An entropy bound for a polygonal well

(a) A particle in the plane has H = −∇² + N (ħ²/2m = 1), where N = max[|−x − 3y|, |x − y|]. Enclose its lowest energy E₀.
(b) As in (a), with N = max[|y − 3x|, |−x − 3y|].
(c) As in (a), with N = max[|y − 4x|, |−x − 3y|].

Bounds are rounded outwards (lower ones down, upper ones up). Percentage gaps come from the rounded numbers as printed.

(a) Cut the polygon N ≤ 1 into triangles from the origin, which come in opposite pairs. Half of the polygon's sides are
  −x − 3y = 1 from (−1, 0) to (1/2, −1/2): area 1/4, |∇N|² = 10
  x − y = 1 from (1/2, −1/2) to (1, 0): area 1/4, |∇N|² = 2
So its area is A = 2(1/4 + 1/4) = 1, and |∇N|² has the mean μ = 2(5/2 + 1/2) = 6.

The logarithmic Sobolev inequality and Gibbs's principle give βE₀ ≥ 2 + ln(πβ/Z) for every β > 0, where Z = ∫exp(−βN) = 2A/β². The best β makes the right side 3. The logarithmic Sobolev bound is E₀ ≥ 3(π/(2eA))^(1/3) = 3(π/(2e))^(1/3) > 2.49.

The state exp(−aN²/2) has the energy μa + √(π/(4a)). The best width of the trial state gives E₀ ≤ 3(πμ/16)^(1/3) = 3(3π/8)^(1/3) < 3.17.

So 2.49 ≤ E₀ ≤ 3.17, a gap of 21% of the upper bound. A grid gives about 2.76 (uncertified).

(b) Half of the polygon's sides are
  y − 3x = 1 from (−1/5, 2/5) to (−2/5, −1/5): area 1/10, |∇N|² = 10
  −x − 3y = 1 from (−2/5, −1/5) to (1/5, −2/5): area 1/10, |∇N|² = 10
So its area is A = 2(1/10 + 1/10) = 2/5, and |∇N|² has the mean μ = 2(1 + 1)/(2/5) = 10.

The logarithmic Sobolev bound is E₀ ≥ 3(π/(2eA))^(1/3) = 3(5π/(4e))^(1/3) > 3.39.

The best width of the trial state gives E₀ ≤ 3(πμ/16)^(1/3) = 3(5π/8)^(1/3) < 3.76.

So 3.39 ≤ E₀ ≤ 3.76, a gap of 9.8% of the upper bound. A grid gives about 3.48 (uncertified).

(c) Half of the polygon's sides are
  y − 4x = 1 from (−2/13, 5/13) to (−4/13, −3/13): area 1/13, |∇N|² = 17
  −x − 3y = 1 from (−4/13, −3/13) to (2/13, −5/13): area 1/13, |∇N|² = 10
So its area is A = 2(1/13 + 1/13) = 4/13, and |∇N|² has the mean μ = 2(17/13 + 10/13)/(4/13) = 27/2.

The logarithmic Sobolev bound is E₀ ≥ 3(π/(2eA))^(1/3) = 3(13π/(8e))^(1/3) > 3.70.

The best width of the trial state gives E₀ ≤ 3(πμ/16)^(1/3) = 3(27π/32)^(1/3) < 4.16.

So 3.70 ≤ E₀ ≤ 4.16, a gap of 11% of the upper bound. A grid gives about 3.83 (uncertified).